Building the Kantorovich potential of four electrons on 9 sites of a body-centred cubic lattice

A finite lattice model has four electrons, at most one per site. With coordinates in units of 1/√3, the sites are A (1,2,0), B (0,1,1), C (0,3,1), D (2,3,1), E (1,0,2), F (1,2,2), G (1,4,2), H (0,3,3), J (1,2,4). The screened pair energy 120 exp(−r/2)/r is rounded to w = 73, 58, 32, 24, 16 at squared distances r² = 1, 4/3, 8/3, 11/3, 16/3. The mean occupations are ρ = A 0.7, B 0.6, C 0.5, D 0.5, E 0.4, F 0.4, G 0.4, H 0.3, J 0.2. A plan is a mixture of configurations (lists of occupied sites) with these means, and V is the least mean repulsion of any plan. No quantum state with these occupations has less.

The pair energies are
   B  C  D  E  F  G  H  J
A 73 73 73 32 58 32 24 16
B    58 32 73 73 24 32 24
C       58 24 73 73 58 24
D          24 73 73 32 24
E             58 16 24 32
F                58 73 58
G                   73 32
H                      73

Given any potential u on the sites, call a configuration's repulsion minus its sum of u its net energy. If c is the lowest of the 126 net energies, averaging gives V ≥ c + Σ u_i ρ_i. Start from the potential of ρ less the one unit of charge nearest the site (its own first), rounded: u = A 154, B 149, C 169, D 145, E 90, F 194, G 124, H 113, J 72. The lowest is BCDJ, with c = 220 − 149 − 169 − 145 − 72 = −315, so V ≥ −315 + 565.7 = 250.7.

If every lowest configuration has at most k electrons in a set S, but ρ(S) > k, raising u on S by δ gains δ(ρ(S) − k), until a fuller configuration ties. Each step scans many sets for an S with a large gain. It lists the configurations that are lowest, then one that ties with them soonest and its present net energy.
1. S = AH has ρ = 1 but gets none from BCDJ. AEFG has 1 there, at 254 − 154 − 90 − 194 − 124 = −308, so δ = 7. Now u = (161, 149, 169, 145, 90, 194, 124, 120, 72), c = −315, V ≥ 257.7.
2. S = ACDG has ρ = 2.1 but gets 2 from AEFG, BCDJ. ACEG has 3 there, at 250 − 161 − 169 − 90 − 124 = −294, so δ = 21. Now u = (182, 149, 190, 166, 90, 194, 145, 120, 72), c = −357, V ≥ 259.8.
3. S = AB has ρ = 1.3 but gets 1 from ACEG, AEFG, BCDJ. ABFG has 2 there, at 318 − 182 − 149 − 194 − 145 = −352, so δ = 5. Now u = (187, 154, 190, 166, 90, 194, 145, 120, 72), c = −362, V ≥ 261.3.
4. S = ACDF has ρ = 2.1 but gets 2 from ABFG, ACEG, AEFG, BCDJ. ACDE has 3 there, at 284 − 187 − 190 − 166 − 90 = −349, so δ = 13. Now u = (200, 154, 203, 179, 90, 207, 145, 120, 72), c = −388, V ≥ 262.6.
5. S = ABCEFHJ has ρ = 3.1 but gets 3 from ABFG, ACDE, ACEG, ACFG, AEFG, BCDJ. ACEF has 4 there, at 318 − 200 − 203 − 90 − 207 = −382, so δ = 6. Now u = (206, 160, 209, 179, 96, 213, 145, 126, 78), c = −406, V ≥ 263.2.
6. S = H has ρ = 0.3 but gets none from ABFG, ACDE, ACEF, ACEG, ACFG, AEFG, BCDJ. ABDH has 1 there, at 266 − 206 − 160 − 179 − 126 = −405, so δ = 1. Now u = (206, 160, 209, 179, 96, 213, 145, 127, 78), c = −406, V ≥ 263.5.
7. S = BCDEFGH has ρ = 3.1 but gets 3 from ABDH, ABFG, ACDE, ACEF, ACEG, ACFG, AEFG, BCDJ. BCDH has 4 there, at 270 − 160 − 209 − 179 − 127 = −405, so δ = 1. Now u = (206, 161, 210, 180, 97, 214, 146, 128, 78), c = −409, V ≥ 263.6.

The lowest configurations can now be mixed into ρ, and such a plan attains the bound:
probability | configuration | repulsion | sum of u
0.2 | ABDH | 73 + 73 + 24 + 32 + 32 + 32 = 266 | 675
0.2 | AEFG | 32 + 58 + 32 + 58 + 16 + 58 = 254 | 663
0.2 | BCDJ | 58 + 32 + 24 + 58 + 24 + 24 = 220 | 629
0.1 | ABFG | 73 + 58 + 32 + 73 + 24 + 58 = 318 | 727
0.1 | ACEF | 73 + 32 + 58 + 24 + 73 + 58 = 318 | 727
0.1 | ACEG | 73 + 32 + 32 + 24 + 73 + 16 = 250 | 659
0.1 | BCDH | 58 + 32 + 32 + 58 + 58 + 32 = 270 | 679
Hence V = 0.2·266 + 0.2·254 + 0.2·220 + 0.1·318 + 0.1·318 + 0.1·250 + 0.1·270 = 263.6, which is 92.5 below the mean field, Σ_{i<j} w_ij ρ_i ρ_j = 356.1. Relative to that 92.5, the gap was 14% initially, 4.1% after step 2, 1.1% after step 4 and 0.11% after step 6.

An error in the potential leaves the bound valid, at this price:
change | a lowest configuration | change in c | change in Σ u_i ρ_i | loss
u_A + 5 | ABDH | −5 | 3.5 | 1.5
u_A − 5 | BCDH | 0 | −3.5 | 3.5
u_C + 5 | ACDE | −5 | 2.5 | 2.5
u_C − 5 | ABDH | 0 | −2.5 | 2.5
u_E + 5 | ACDE | −5 | 2 | 3
u_E − 5 | ABDH | 0 | −2 | 2
u_G + 5 | ABFG | −5 | 2 | 3
u_G − 5 | ABDH | 0 | −2 | 2